A ladder of bounds on the lowest ¹A′, ³A′ and ³A″ levels of BeH₂⁴⁺ (triangle with sides R and 3R/2 at 120°, R = 1.25 bohr)

Two electrons move in the continuum around fixed nuclei: H(1) is a distance R from H(2) and Be is 3R/2 from it, at an angle of 120°, where R = 1.25. In atomic units Ĥ = h₁ + h₂ + 1/r₁₂, with h = −∇²/2 − 1/r_H(1) − 1/r_H(2) − 4/r_Be. Energies omit the nuclear repulsion, 1/1.25 + 4/1.875 + 4/2.724 ≈ 4.402. The point group is Cs, with H(1) at (1.99, 0, 0), H(2) at (0.94, −0.68, 0) and Be at (−0.73, 0.17, 0). In each of the sectors ¹A′ (totally symmetric), ³A′ and ³A″ (transforming like z), the levels are E₀ ≤ E₁ ≤ …, with each multiplet counted once. Enclose E₀.

Bounds are rounded outwards (lower ones and ρ down, upper ones up). Percentage gaps come from the printed numbers.

The simplest bound unites the centres. With the hydrogen-like g_A = −∇²/2 − 6/r_A, h = (1/6)g_H(1) + (1/6)g_H(2) + (2/3)g_Be, so dropping the repulsion and filling each g's shells gives at least −36 for singlets (1s²) and −22.5 for triplets (1s 2s). The states of h below −1.16 are counted by the eigenvalues above 1 of its Birman–Schwinger kernel. Expanding that in 1518 Sturmians, with a bound on the rest, shows that eigenvalue number 19 is at most 0.974, so there are only 18: 13×a′ + 5×a″. Gaussian orbitals |i⟩ approximate those, and 11×a′ + 4×a″ more allow for correlation. Bounds on their residuals prove h ≥ Σ eᵢ|i⟩⟨i| − 1.16(1 − P), where P projects on all 33. These are the main ones used below, with their radius about the centre of charge, their mean inverse distance from each kind of centre (which shows where they sit) and their e:

orbital | √⟨r²⟩ | ⟨1/r_H(1)⟩ | ⟨1/r_H(2)⟩ | ⟨1/r_Be⟩ | e
1a′ | 0.861 | 0.37 | 0.54 | 4.00 | −8.909
2a′ | 1.28 | 0.70 | 1.16 | 0.80 | −3.478
3a′ | 1.45 | 0.40 | 0.53 | 1.00 | −2.872
1a″ | 1.45 | 0.37 | 0.52 | 1.01 | −2.859
4a′ | 1.9 | 0.30 | 0.39 | 1.04 | −2.669
5a′ | 1.8 | 1.00 | 0.84 | 0.72 | −2.497
2a″ | 2.2 | 0.52 | 0.61 | 0.53 | −1.852
3a″ | 2.4 | 0.35 | 0.42 | 0.50 | −1.591
4a″ | 3.0 | 0.27 | 0.34 | 0.49 | −1.452

¹A′ has 24·25/2 (a′⊗a′) + 9·10/2 (a″⊗a″) = 345 configurations. ³A′ has 24·23/2 (a′⊗a′) + 9·8/2 (a″⊗a″) = 312 configurations. ³A″ has 24·9 (a′⊗a″) = 216 configurations. Without repulsion a configuration has its bare energy, the sum of its e. A state with an electron outside P is only known to lie above −8.909 − 1.16 = −10.069, a ceiling on every bound from these orbitals. Bazley's projection restores part of the repulsion: by Cauchy–Schwarz, 1/r₁₂ is at least the operator that is (Q r₁₂ Q)⁻¹ on a set Q of configurations and 0 elsewhere, so that replacement lowers every level.

Alone in Q, a configuration is lifted by 1/⟨r₁₂⟩, which is less than its true ⟨1/r₁₂⟩, while the others stay at their bare energies. The lowest few are:

sector | configuration | bare | ⟨r₁₂⟩ | bare + 1/⟨r₁₂⟩ | ⟨1/r₁₂⟩
¹A′ | (1a′)² | −8.909 − 8.909 = −17.818 | 0.5468 | −15.99 | 2.50
¹A′ | 1a′ 2a′ | −8.909 − 3.478 = −12.387 | 1.649 | −11.78 | 0.801
¹A′ | 1a′ 3a′ | −8.909 − 2.872 = −11.781 | 1.280 | −11.00 | 1.04
¹A′ | 1a′ 4a′ | −8.909 − 2.669 = −11.578 | 1.383 | −10.85 | 1.01
³A′ | 1a′ 2a′ | −8.909 − 3.478 = −12.387 | 1.680 | −11.79 | 0.710
³A′ | 1a′ 3a′ | −8.909 − 2.872 = −11.781 | 1.348 | −11.04 | 0.902
³A′ | 1a′ 4a′ | −8.909 − 2.669 = −11.578 | 1.426 | −10.88 | 0.840
³A′ | 1a′ 5a′ | −8.909 − 2.497 = −11.406 | 2.154 | −10.94 | 0.618
³A″ | 1a′ 1a″ | −8.909 − 2.859 = −11.768 | 1.326 | −11.01 | 0.913
³A″ | 1a′ 2a″ | −8.909 − 1.852 = −10.761 | 2.361 | −10.34 | 0.513
³A″ | 1a′ 3a″ | −8.909 − 1.591 = −10.500 | 2.327 | −10.07 | 0.498
³A″ | 1a′ 4a″ | −8.909 − 1.452 = −10.361 | 2.704 | −9.99 | 0.467

With Q made of all configurations of the lowest orbitals (8.4 s in all), each sector's first two levels are bounded as follows:

orbitals | size of Q in ¹A′ | E₀ ≥ | E₁ ≥ | size of Q in ³A′ | E₀ ≥ | E₁ ≥ | size of Q in ³A″ | E₀ ≥ | E₁ ≥
1 | 1 | −15.990 | −12.387 | 0 | −12.387 | −11.781 | 0 | −11.768 | −10.761
2 | 3 | −15.976 | −11.781 | 1 | −11.792 | −11.781 | 0 | −11.768 | −10.761
3 | 6 | −15.974 | −11.771 | 3 | −11.792 | −11.578 | 0 | −11.768 | −10.761
4 | 7 | −15.972 | −11.771 | 3 | −11.792 | −11.578 | 3 | −11.013 | −10.761
6 | 16 | −15.929 | −11.745 | 10 | −11.769 | −11.038 | 5 | −11.009 | −10.761
9 | 31 | −15.925 | −11.739 | 22 | −11.764 | −11.032 | 14 | −11.001 | −10.500
13 | 55 | −15.923 | −11.739 | 42 | −11.764 | −11.018 | 36 | −10.986 | −10.315
18 | 106 | −15.909 | −11.734 | 88 | −11.760 | −11.015 | 65 | −10.984 | −10.307
25 | 199 | −15.872 | −11.724 | 174 | −11.752 | −10.994 | 126 | −10.959 | −10.294
33 | 345 | −15.629 | −11.705 | 312 | −11.742 | −10.973 | 216 | −10.937 | −10.281

For a normalized ψ of K symmetrized correlated Gaussians, λ = ⟨Ĥ⟩ is an upper bound and r = (Ĥ − λ)ψ is the residual. If λ < ρ ≤ E₁, then (Ĥ − E₀)(Ĥ − ρ) ≥ 0, which gives Temple's E₀ ≥ λ − ‖r‖²/(ρ − λ). Even with half its kinetic energy, h is certified to stay above −18.5. So with T the electrons' kinetic energy and any s > 0, Ĥ + c ≥ (T + s)/2 for c = 37 + s/2. Dividing the product by Ĥ + c discounts the residual's short wavelengths, and gives the weighted bound E₀ ≥ λ − μ(ρ + c)/(ρ − λ) for a certified μ ≥ 2⟨r|(T + s)⁻¹|r⟩. Both norms are rounded up far enough to cover the rounding of λ.

¹A′ has ρ = −11.705, s = 10 and c = 42:

K | λ | ‖r‖² | μ | Temple's bound | weighted bound | seconds
2 | −15.123 | 119 | 0.710 | −50.0 | −21.416 | 0.03
4 | −15.383 | 74.9 | 0.175 | −35.8 | −16.825 | 0.05
8 | −15.451 | 39.5 | 0.0234 | −26.0 | −15.641 | 0.1
16 | −15.4602 | 13.2 | 0.00213 | −18.98 | −15.4774 | 0.3
32 | −15.46127 | 6.06 | 0.000212 | −17.08 | −15.46298 | 0.7
64 | −15.4613463 | 2.17 | 1.20×10⁻⁵ | −16.040 | −15.4614431 | 1.9
128 | −15.4613504 | 1.19 | 1.82×10⁻⁶ | −15.779 | −15.4613651 | 5.8

In the last row ρ − λ = 3.7563504, so the weighted bound subtracts 1.82×10⁻⁶·30.295/3.7563504 ≤ 0.0000147.

³A′ has ρ = −10.973, s = 10 and c = 42:

K | λ | ‖r‖² | μ | Temple's bound | weighted bound | seconds
4 | −11.607 | 53.1 | 0.156 | −95.4 | −19.242 | 0.08
8 | −11.682 | 25.2 | 0.0504 | −47.3 | −13.888 | 0.1
16 | −11.717 | 21.3 | 0.0225 | −40.4 | −12.656 | 0.3
32 | −11.728 | 10.9 | 0.00426 | −26.2 | −11.904 | 0.8
64 | −11.7298 | 4.16 | 0.000437 | −17.23 | −11.7478 | 2.2
128 | −11.73004 | 1.59 | 5.73×10⁻⁵ | −13.84 | −11.73239 | 5.8
256 | −11.730067 | 1.02 | 7.97×10⁻⁶ | −13.08 | −11.730394 | 23

In the last row ρ − λ = 0.757067, so the weighted bound subtracts 7.97×10⁻⁶·31.027/0.757067 ≤ 0.000327.

³A″ has ρ = −10.281, s = 10 and c = 42:

K | λ | ‖r‖² | μ | Temple's bound | weighted bound | seconds
4 | −10.828 | 52.0 | 0.153 | −105.9 | −19.701 | 0.08
8 | −10.900 | 29.2 | 0.0286 | −58.1 | −12.366 | 0.2
16 | −10.918 | 12.9 | 0.00545 | −31.2 | −11.190 | 0.5
32 | −10.9210 | 5.93 | 0.000904 | −20.19 | −10.9659 | 1.2
64 | −10.92140 | 2.43 | 0.000167 | −14.72 | −10.92968 | 3.1
128 | −10.92146 | 1.21 | 4.25×10⁻⁵ | −12.82 | −10.92357 | 10
256 | −10.921475 | 1.12 | 1.36×10⁻⁵ | −12.68 | −10.922149 | 38

In the last row ρ − λ = 0.640475, so the weighted bound subtracts 1.36×10⁻⁵·31.719/0.640475 ≤ 0.000674.

Here are the lower bounds together. In brackets is each one's gap to the best upper bound, relative to the ionization energy (the ion's ground energy, from a separate trial function, less this level's upper bound: −8.902 + 15.461 = 6.559 for ¹A′, −8.902 + 11.730 = 2.828 for ³A′, −8.902 + 10.921 = 2.019 for ³A″).

method | ¹A′ | ³A′ | ³A″
united centres | −36 (313%) | −22.5 (381%) | −22.5 (573%)
bare | −17.818 (36%) | −12.387 (23%) | −11.768 (42%)
Bazley, one configuration | −15.990 (8.1%) | −11.792 (2.2%) | −11.014 (4.6%)
Bazley, 33 orbitals | −15.629 (2.6%) | −11.742 (0.42%) | −10.937 (0.77%)
Temple | −15.779 (4.8%) | −13.08 (48%) | −12.68 (87%)
weighted | −15.4613651 (0.00022%) | −11.730394 (0.012%) | −10.922149 (0.033%)
E₀ ∈ | [−15.4613651, −15.4613504] | [−11.730394, −11.730067] | [−10.922149, −10.921475]

³A′ − ¹A′ is in [3.7309564, 3.7312981], and the first row whose bound on ³A′ proves that order is "bare". ³A″ − ¹A′ is in [4.5392014, 4.5398901], and the first row whose bound on ³A″ proves that order is "bare". Adding at least 4.401 for the centres puts ¹A′ above −11.061, at least 2.536 above separated ground-state Be²⁺ + H⁺ + H⁺ (at most −(4 − 5/16)² ≤ −13.597, by a screened 1s² trial function). Adding at least 4.401 for the centres puts ³A′ above −7.330, at least 1.170 above separated ground-state Be³⁺ + H + H⁺ (−8 − 1/2 = −8.5). The lowest triplet is ³A′, as the same methods give ³A″ ≥ −10.922149. The last trial functions have these means, which are not bounds (Σ runs over the electrons, and equivalent centres are averaged):

state | kinetic energy | r₁₂ | 1/r₁₂ | Σ1/r_H(1) | Σ1/r_H(2) | Σ1/r_Be
¹A′ | 13.639 | 0.620 | 2.188 | 0.737 | 1.074 | 7.369
³A′ | 9.197 | 1.95 | 0.595 | 1.195 | 1.770 | 4.639
³A″ | 9.301 | 1.60 | 0.759 | 0.756 | 1.062 | 4.791